How many bosons? The ground state of the Bose–Hubbard model on a square

The bonds ⟨ij⟩ are 1–2, 1–4, 2–3, 3–4. Any number N of bosons have H = −Σ t(bᵢ†bⱼ + bⱼ†bᵢ) + Σ U nᵢ(nᵢ − 1)/2 − μN. Enclose the lowest eigenvalue E₀ for
  (a) t = 3; U = 4; μ = −5
  (b) t = 1; U = 16; μ = 0

Bounds are rounded outwards (lower ones down, upper ones up). Percentages come from the rounded numbers as printed.

(a) For positive ψ and no positive off-diagonal element, the least ratio Hψ/ψ is a lower bound (Barta). For one boson, the hopping maps (1, 1, 1, 1) to (−6, −6, −6, −6), so it gives each boson at least −6. The energy is thus at least −N plus 4 times the number of pairs that share a site when the bosons are spread evenly. For N = 0, 1, 2, … that is 0, −1, −2, −3, −4, −1, 2, 5, and this convex bound rises from there. Within each sector below, H is written without −μN, and E(N) is its lowest level.

Take N = 4. Use the symmetric wavefunction ψ of the N positions, labelled by the sites' occupations. A hop from a site with n bosons then carries a factor n. No off-diagonal element is positive, so by Perron–Frobenius some ground state is nonnegative and has every symmetry. Up to the site permutations (1 2 3 4) and (1 3), the amplitudes (with their weights) are ψ₁ on 4000 (4), ψ₂ on 3100 (32), ψ₃ on 3010 (16), ψ₄ on 2200 (24), ψ₅ on 2110 (96), ψ₆ on 2101 (48), ψ₇ on 2020 (12), ψ₈ on 1111 (24). The weight w counts the configurations that share an amplitude, times N!/Π nᵢ!. H is symmetric for the squared norm Σ wψ², and ⟨H⟩ = Σ wψ(Hψ)/Σ wψ². On the amplitudes, H acts as
  (Hψ)₁ = 24ψ₁ − 24ψ₂
  (Hψ)₂ = −3ψ₁ + 12ψ₂ − 3ψ₃ − 9ψ₄ − 9ψ₆
  (Hψ)₃ = −6ψ₂ + 12ψ₃ − 18ψ₅
  (Hψ)₄ = −12ψ₂ + 8ψ₄ − 12ψ₅
  (Hψ)₅ = −3ψ₃ − 3ψ₄ + 4ψ₅ − 9ψ₆ − 3ψ₇ − 6ψ₈
  (Hψ)₆ = −6ψ₂ − 18ψ₅ + 4ψ₆
  (Hψ)₇ = −24ψ₅ + 8ψ₇
  (Hψ)₈ = −24ψ₅
ψ = (11, 18, 22, 22, 31, 29, 28, 39) gives Hψ = (−168, −342, −402, −412, −587, −550, −520, −744), with ratios of about −15.27, −19, −18.27, −18.73, −18.94, −18.97, −18.57, −19.08. The least gives E(4) ≥ −248/13 ≥ −19.0770, and ⟨H⟩ = (−7392 − 196992 − 141504 − 217536 − 1746912 − 765600 − 174720 − 696384)/(484 + 10368 + 7744 + 11616 + 92256 + 40368 + 9408 + 36504) ≤ −18.9081. With μ that is [0.9230, 1.0919].

Take N = 3. The amplitudes (with their weights) are ψ₁ on 3000 (4), ψ₂ on 2100 (24), ψ₃ on 2010 (12), ψ₄ on 1110 (24). Now
  (Hψ)₁ = 12ψ₁ − 18ψ₂
  (Hψ)₂ = −3ψ₁ − 2ψ₂ − 3ψ₃ − 6ψ₄
  (Hψ)₃ = −6ψ₂ + 4ψ₃ − 12ψ₄
  (Hψ)₄ = −6ψ₂ − 6ψ₃ − 6ψ₄
ψ = (19, 29, 33, 39) gives Hψ = (−294, −448, −510, −606), with ratios of about −15.47, −15.45, −15.45, −15.54. The least gives E(3) ≥ −202/13 ≥ −15.5385, and ⟨H⟩ = (−22344 − 311808 − 201960 − 567216)/(1444 + 20184 + 13068 + 36504) ≤ −15.4961. With μ that is [−0.5385, −0.4961].

Take N = 2. The amplitudes (with their weights) are ψ₁ on 2000 (4), ψ₂ on 1100 (8), ψ₃ on 1010 (4). Now
  (Hψ)₁ = 4ψ₁ − 12ψ₂
  (Hψ)₂ = −6ψ₁ − 6ψ₃
  (Hψ)₃ = −12ψ₂
ψ = (23, 29, 31) gives Hψ = (−256, −324, −348), with ratios of about −11.13, −11.17, −11.23. The least gives E(2) ≥ −348/31 ≥ −11.2259, and ⟨H⟩ = (−23552 − 75168 − 43152)/(2116 + 6728 + 3844) = −8867/793 ≤ −11.1815. With μ that is [−1.2259, −1.1815].

Every untreated N is above −1.1815 by the first list. Comparing the intervals, the ground state has N = 2.

Hence −1.2259 ≤ E₀ ≤ −1.1815, a gap of 3.8% of the trial energy's depth below the vacuum (at 0). Numerically (uncertified) E₀ ≈ −1.1817, so the lower bound has over 99% of the slack.

(b) For one boson, the hopping maps (1, 1, 1, 1) to (−2, −2, −2, −2), so it gives each boson at least −2. The energy is thus at least −2N plus 16 times the number of pairs that share a site when the bosons are spread evenly. For N = 0, 1, 2, … that is 0, −2, −4, −6, −8, 6, 20, 34, and this convex bound rises from there.

Take N = 4. Up to the site permutations (1 2 3 4) and (1 3), the amplitudes (with their weights) are ψ₁ on 4000 (4), ψ₂ on 3100 (32), ψ₃ on 3010 (16), ψ₄ on 2200 (24), ψ₅ on 2110 (96), ψ₆ on 2101 (48), ψ₇ on 2020 (12), ψ₈ on 1111 (24). Now
  (Hψ)₁ = 96ψ₁ − 8ψ₂
  (Hψ)₂ = −ψ₁ + 48ψ₂ − ψ₃ − 3ψ₄ − 3ψ₆
  (Hψ)₃ = −2ψ₂ + 48ψ₃ − 6ψ₅
  (Hψ)₄ = −4ψ₂ + 32ψ₄ − 4ψ₅
  (Hψ)₅ = −ψ₃ − ψ₄ + 16ψ₅ − 3ψ₆ − ψ₇ − 2ψ₈
  (Hψ)₆ = −2ψ₂ − 6ψ₅ + 16ψ₆
  (Hψ)₇ = −8ψ₅ + 32ψ₇
  (Hψ)₈ = −8ψ₅
ψ = (1, 1, 1, 1, 5, 2, 2, 37) gives Hψ = (88, 37, 16, 8, −4, 0, 24, −40), with ratios of about 88, 37, 16, 8, −0.8, 0, 12, −1.08. The least gives E(4) ≥ −40/37 ≥ −1.0811, and ⟨H⟩ = (352 + 1184 + 256 + 192 − 1920 + 576 − 35520)/(4 + 32 + 16 + 24 + 2400 + 192 + 48 + 32856) = −8720/8893 ≤ −0.9805. With μ that is [−1.0811, −0.9805].

Take N = 3. The amplitudes (with their weights) are ψ₁ on 3000 (4), ψ₂ on 2100 (24), ψ₃ on 2010 (12), ψ₄ on 1110 (24). Now
  (Hψ)₁ = 48ψ₁ − 6ψ₂
  (Hψ)₂ = −ψ₁ + 14ψ₂ − ψ₃ − 2ψ₄
  (Hψ)₃ = −2ψ₂ + 16ψ₃ − 4ψ₄
  (Hψ)₄ = −2ψ₂ − 2ψ₃ − 2ψ₄
ψ = (1, 5, 8, 35) gives Hψ = (18, −9, −22, −96), with ratios of about 18, −1.8, −2.75, −2.74. The least gives E(3) ≥ −11/4 = −2.75, and ⟨H⟩ = (72 − 1080 − 2112 − 80640)/(4 + 600 + 768 + 29400) ≤ −2.7219. With μ that is [−2.75, −2.7219].

Take N = 2. The amplitudes (with their weights) are ψ₁ on 2000 (4), ψ₂ on 1100 (8), ψ₃ on 1010 (4). Now
  (Hψ)₁ = 16ψ₁ − 4ψ₂
  (Hψ)₂ = −2ψ₁ − 2ψ₃
  (Hψ)₃ = −4ψ₂
ψ = (4, 19, 25) gives Hψ = (−12, −58, −76), with ratios of about −3, −3.05, −3.04. The least gives E(2) ≥ −58/19 ≥ −3.0527, and ⟨H⟩ = (−192 − 8816 − 7600)/(64 + 2888 + 2500) = −4152/1363 ≤ −3.0462. With μ that is [−3.0527, −3.0462].

Every untreated N is above −3.0462 by the first list. Comparing the intervals, the ground state has N = 2.

Hence −3.0527 ≤ E₀ ≤ −3.0462, a gap of 0.21% of the trial energy's depth below the vacuum (at 0). Numerically E₀ ≈ −3.04623, so the lower bound has over 99% of the slack.